A four-state model of the inverse-distance sum at H in H₃GeCl, bounded by hand

H₃GeCl has Ge–Cl in that order along the threefold axis z, and one H in the yz plane. It has Ge–H = 1.54 Å, Ge–Cl = 2.18 Å and ∠HGeCl = 108°. Take the Coulomb Hamiltonian Ĥ of 6 electrons (46 more are frozen) in 8 orbitals: 12a₁² 7e⁴ of Hartree–Fock (RHF) in cc-pVDZ, and the span of their 5 most occupied MP2 natural virtuals. A is the inverse-distance sum at H, Σ1/r over the active electrons, with r measured from the H nucleus, averaged over the 3 such atoms (in a₀⁻¹).

Keep only the RHF determinant Φ and the normalized parts 12a₁ 7e → 13a₁ 8e of ĤΦ, 12a₁ → 13a₁ of AΦ and 7e² → 9e² of ĤΦ. In that order, rounding defines a finite model. With rows separated by semicolons, the energy above Φ's, in 0.01 Eh, is
H = [0, 16, 0, 19; 16, 165, −2, 0; 0, −2, 69, 0; 19, 0, 0, 245],
and A = 1.4679 + 0.01B, with
B = [0, 0, 8, 0; 0, −6, 8, 0; 8, 8, −1, 0; 0, 0, 0, −15].
Enclose ⟨B⟩ in the lowest eigenvector ψ of H, whose eigenvalue is E₀. Bounds are rounded outwards.

The bounds on s² and 2sΔ, and the second proof's energy U, are rounded up before they are used. Widths and the percentage come from the printed numbers.

Without its first row and column, H has Gershgorin discs that start at 165 − 2 = 163, 69 − 2 = 67 and 245. By interlacing, its second eigenvalue is at least β = 67. The discs of B give −17 ≤ B ≤ 15. A trial vector with mean energy U and variance σ² is within an angle of ψ whose sine s obeys s² ≤ σ²/(σ² + (β − U)²). If B has mean b and variance Δ² in it, splitting ψ along and across it gives b − 2sΔ − s²(b + 17) ≤ ⟨B⟩ ≤ b + 2sΔ + s²(15 − b).

Φ itself has U = b = 0, σ² = 16² + 19² = 617 and Δ² = 8² = 64. So s² ≤ 617/(617 + 67²) ≈ 0.121, 2sΔ ≤ 5.57, and ⟨B⟩ lies in [−8, 8].

First-order perturbation theory gives (1, −16/165, 0/69, −19/245), and 20 times that rounds to v = (20, −2, 0, −2). Then v·v = 408, Hv = (−70, −10, 4, −110) and Bv = (0, 12, 144, 30), so U = −1160/408 ≈ −2.8431, σ² = 17116/408 − U² ≈ 33.868, b = −84/408 ≈ −0.206 and Δ² = 21780/408 − b² ≈ 53.34. So s² ≤ 33.868/(33.868 + 69.843²) ≈ 0.00690, 2sΔ ≤ 1.22, and ⟨B⟩ lies in [−1.6, 1.2].

Correcting each entry but the first by its residual over H_ii − U gives (20, −2 + 15.7/167.8, −4/71.8, −2 + 115.7/247.8), and 5 times that rounds to v = (100, −10, 0, −8). Then v·v = 10164, Hv = (−312, −50, 20, −60) and Bv = (0, 60, 720, 120), so U = −30220/10164 ≈ −2.97324, σ² = 103844/10164 − U² ≈ 1.3767, b = −1560/10164 ≈ −0.153 and Δ² = 536400/10164 − b² ≈ 52.75. So s² ≤ 1.3767/(1.3767 + 69.973²) ≈ 0.000282, 2sΔ ≤ 0.244, and ⟨B⟩ lies in [−0.41, 0.10].

A second proof needs no gap. If H + λB − L is positive, its mean in ψ gives λ⟨B⟩ ≥ L − E₀ ≥ L − U, with U = −2.9732 from the last v. Each L is just under the lowest eigenvalue of H + λB, found numerically, at the best of 12 round λ of each sign. For λ = 0.1 and L = −3.0054 that matrix is [3.0054, 16, 0.8, 19; 16, 167.4054, −1.2, 0; 0.8, −1.2, 71.9054, 0; 19, 0, 0, 246.5054]. Eliminating from the last row up, exactly but shown rounded, leaves [1.54093, 16, 0.8; 16, 167.4054, −1.2; 0.8, −1.2, 71.9054], then [1.53203, 16.01335; 16.01335, 167.38537], and finally 1.53203 − 16.01335²/167.38537 ≈ 7×10⁻⁵. All pivots are positive, so ⟨B⟩ ≥ (−3.0054 + 2.9732)/0.1 = −0.322.

For λ = −0.1 and L = −2.9698 that matrix is [2.9698, 16, −0.8, 19; 16, 168.5698, −2.8, 0; −0.8, −2.8, 72.0698, 0; 19, 0, 0, 249.4698]. Eliminating from the last row up, exactly but shown rounded, leaves [1.52273, 16, −0.8; 16, 168.5698, −2.8; −0.8, −2.8, 72.0698], then [1.51385, 15.96892; 15.96892, 168.46102], and finally 1.51385 − 15.96892²/168.46102 ≈ 0.0001. All pivots are positive, so ⟨B⟩ ≤ (−2.9698 + 2.9732)/(−0.1) = −0.034.

The second proof's interval is 1.8 times narrower than the first proof's best. Together they put ⟨B⟩ in [−0.322, −0.034], and this model's ⟨A⟩ in [1.46468, 1.46756] a₀⁻¹. Diagonalization (uncertified) gives E₀ = −2.9803, a second eigenvalue of 69.0 against β = 67, and ⟨B⟩ = −0.178, of whose size the width is 162%. With all ¹A′ states of these orbitals, ⟨A⟩ would be 1.464; the bounds cover neither the truncation nor the rounding.